Lower bounds from spin-reflection positivity for a seven-site cluster with 10 bonds in the attractive Hubbard model

The seven sites have one orbital each, and the 10 bonds are 1–2–…–7, 1–4, 1–7, 2–7 and 3–5. The Hamiltonian is H = −t Σ hᵢⱼ + U Σ nᵢ↑nᵢ↓, where hᵢⱼ = Σσ (c†ᵢσ cⱼσ + h.c.) hops along a bond. Here t = −1 and U = −6, so energies are in units of |t|.

E(N) is the lowest energy of this finite lattice model with N electrons. We certify E(8) and its even neighbours.

Bounds are rounded outwards (lower ones down, upper ones up), unless marked ≈. Differences and percentages come from the printed numbers, and errors marked < are rounded up.

Every multiplet of 8 electrons has a state with four of each spin. Its amplitudes form a 35×35 matrix W, indexed by the up and down occupations a and b. H acts as L(W) = TW + WT + D∘W, where T is the one-body operator for four spinless fermions, ∘ multiplies entries and D(a, b) = −6a·b. So D is minus a Gram matrix.

Replacing a Hermitian W by |W| can't raise that term and changes no other, so some lowest state has W₀ ⪰ 0 (Lieb). If W ≻ 0 and L(W) ⪰ eW, then E(8) tr(W₀W) = tr(W₀L(W)) ≥ e tr(W₀W). This matrix form of Barta's bound needs only 35×35 factorizations for 1,225 amplitudes. The one-electron levels are −2, −1.709, −1.414, 0, 0.806, 1.414 and 2.903. W = 1 has L(W) = 2T − 24, so the lowest four give e ≈ 2×(−5.123) − 24 = −34.246. The best determinant found gives −26.76633 and a converged Lanczos vector −27.90339. Errors below are measured from the latter, as shares of the correlation energy between the two, 1.13706.

The matrix exp(−βT) is a number-projected BCS state, and multiplying its entries by exp(−gD), a Gutzwiller factor, keeps it positive. With tr W² = 1 and δ = 10⁻⁷ added to the diagonal, the largest e and the Rayleigh quotient bracket E(8) (a dash is below −100):

β | g = 0 | g = 0.05 | g = 0.1 | g = 0.2 | g = 0.3
0.15 | [−30.7, −26.5] | [−31.4, −26.0] | [−32.1, −25.6] | [−33.0, −24.9] | [−33.5, −24.5]
0.3 | [−30.3, −27.50] | [−29.5, −27.24] | [−30.4, −26.7] | [−31.8, −25.7] | [−32.8, −25.0]
0.4 | [−42, −27.48] | [−28.58, −27.57] | [−29.6, −27.24] | [−31.2, −26.2] | [−32.4, −25.3]
0.7 | [–, −26.4] | [−40, −27.49] | [−28.41, −27.77] | [−29.9, −27.05] | [−31.4, −25.9]
1.5 | [–, −24.8] | [−59, −26.5] | [−35.4, −27.46] | [−31.2, −27.55] | [−31.1, −26.5]
3 | [–, −24.4] | [−67, −26.1] | [−45, −27.18] | [−36.4, −27.54] | [−36.7, −26.6]

The best lower bound here, at β = 0.7 and g = 0.1, errs by 45%, and the best upper bound, at the same point, by 12%. Lanczos vectors grown from W = 1 needn't be positive, so δ is tuned for their lower bounds.

steps | least eigenvalue of W | δ | E(8) ≥ | error | E(8) ≤ | error
4 | 0.01 | 0.1 | −28.96 | 93% | −27.623 | 25%
8 | 0.007 | 0.03 | −28.50 | 52% | −27.866 | 3.3%
12 | 0.01 | 0.01 | −28.22 | 28% | −27.9013 | 0.18%
16 | 0.01 | 0.001 | −27.967 | 5.6% | −27.90331 | 0.0070%
24 | 0.01 | 3×10⁻⁵ | −27.9061 | 0.24% | −27.90339 | <0.0009%

After 57 Lanczos steps, W's eigenvalues begin 0.715, 0.334, 0.283, 0.253 and 0.221. With δ = 10⁻⁷ it proves −27.90340 ≤ E(8) ≤ −27.90339, in 0.02 s. Other sectors go the same way.

N | size of W | free electrons | E(N) ≥ | E(N) ≤ | E(N) − E(N − 2)
2 | 7 | −4.000 | −7.4960 | −7.4959 | –
4 | 21 | −7.418 | −14.7674 | −14.7673 | [−7.2715, −7.2713]
6 | 35 | −10.246 | −21.7741 | −21.7740 | [−7.0068, −7.0066]
8 | 35 | −10.246 | −27.9034 | −27.9033 | [−6.1294, −6.1292]
10 | 21 | −8.634 | −33.4359 | −33.4358 | [−5.5326, −5.5324]
12 | 7 | −5.806 | −38.1403 | −38.1402 | [−4.7045, −4.7043]

So at N = 8 the next pair costs 0.5966 to 0.5970 more than the last, against 1.612 for free electrons.